Building the Kantorovich potential of three electrons on 6 sites of a simple cubic lattice

A finite lattice model has three electrons, at most one per site. The sites are A (0,0,0), B (0,1,0), C (0,2,0), D (1,2,0), E (1,3,0), F (0,2,1). The Coulomb pair energy 36/r is rounded to w = 36, 25, 21, 18, 16, 11 at squared distances r² = 1, 2, 3, 4, 5, 10. The mean occupations are ρ = A 0.2, B 0.4, C 0.6, D 0.6, E 0.8, F 0.4. A plan is a mixture of configurations (lists of occupied sites) with these means, and V is the least mean repulsion of any plan. No quantum state with these occupations has less.

The pair energies are
   B  C  D  E  F
A 36 18 16 11 16
B    36 25 16 25
C       36 25 36
D          36 25
E             21

Given any potential u on the sites, call a configuration's repulsion minus its sum of u its net energy. If c is the lowest of the 20 net energies, averaging gives V ≥ c + Σ u_i ρ_i. Start from the Hartree potential Σ_{j≠i} w_ij ρ_j, rounded: u = A 50, B 67, C 74, D 74, E 54, F 67. The lowest is ADF, with c = 57 − 50 − 74 − 67 = −134, so V ≥ −134 + 195.6 = 61.6.

If every lowest configuration has at most k electrons in a set S, but ρ(S) > k, raising u on S by δ gains δ(ρ(S) − k), until a fuller configuration ties. Each step scans many sets for an S with a large gain. It lists the configurations that are lowest, then one that ties with them soonest and its present net energy.
1. S = CE has ρ = 1.4 but gets none from ADF. ACE has 2 there, at 54 − 50 − 74 − 54 = −124, so δ = 10/2 = 5. Now u = (50, 67, 79, 74, 59, 67), c = −134, V ≥ 68.6.
2. S = DE has ρ = 1.4 but gets 1 from ACE, ADF. BDE has 2 there, at 77 − 67 − 74 − 59 = −123, so δ = 11. Now u = (50, 67, 79, 85, 70, 67), c = −145, V ≥ 73.
3. S = CDEF has ρ = 2.4 but gets 2 from ACE, ADF, BDE. DEF has 3 there, at 82 − 85 − 70 − 67 = −140, so δ = 5. Now u = (50, 67, 84, 90, 75, 72), c = −155, V ≥ 75.
4. S = BCEF has ρ = 2.2 but gets at most 2 from ACE, ADF, BDE, DEF. BEF has 3 there, at 62 − 67 − 75 − 72 = −152, so δ = 3. Now u = (50, 70, 87, 90, 78, 75), c = −161, V ≥ 75.6.
5. S = CD has ρ = 1.2 but gets at most 1 from ACE, BDE, BEF, DEF. CDE has 2 there, at 97 − 87 − 90 − 78 = −158, so δ = 3. Now u = (50, 70, 90, 93, 78, 75), c = −164, V ≥ 76.2.
6. S = BCEF has ρ = 2.2 but gets 2 from ACE, BDE, CDE, DEF. BCE has 3 there, at 77 − 70 − 90 − 78 = −161, so δ = 3. Now u = (50, 73, 93, 93, 81, 78), c = −170, V ≥ 76.8.
7. S = ABCDF has ρ = 2.2 but gets 2 from ACE, BCE, BDE, BEF, CDE, CEF, DEF. BDF has 3 there, at 75 − 73 − 93 − 78 = −169, so δ = 1. Now u = (51, 74, 94, 94, 81, 79), c = −172, V ≥ 77.

The lowest configurations can now be mixed into ρ, and such a plan attains the bound:
probability | configuration | repulsion | sum of u
0.2 | ACE | 18 + 11 + 25 = 54 | 226
0.2 | BDE | 25 + 16 + 36 = 77 | 249
0.2 | BDF | 25 + 25 + 25 = 75 | 247
0.2 | CDE | 36 + 25 + 36 = 97 | 269
0.2 | CEF | 25 + 36 + 21 = 82 | 254
Hence V = 0.2·54 + 0.2·77 + 0.2·75 + 0.2·97 + 0.2·82 = 77, which is 20.36 below the mean field, Σ_{i<j} w_ij ρ_i ρ_j = 97.36. Relative to that 20.36, the gap was 76% initially, 20% after step 2, 6.9% after step 4 and 0.98% after step 6.

A state with this density exceeds V by its mean net energy above c. The next configurations are CDF (2 above), ACD (3 above), ADF (5 above), BCD (7 above), ADE (9 above) and AEF (9 above). So any state with this density, quantum or classical, whose repulsion is at most 77.2 has at least 90% of its probability on the eight lowest ones.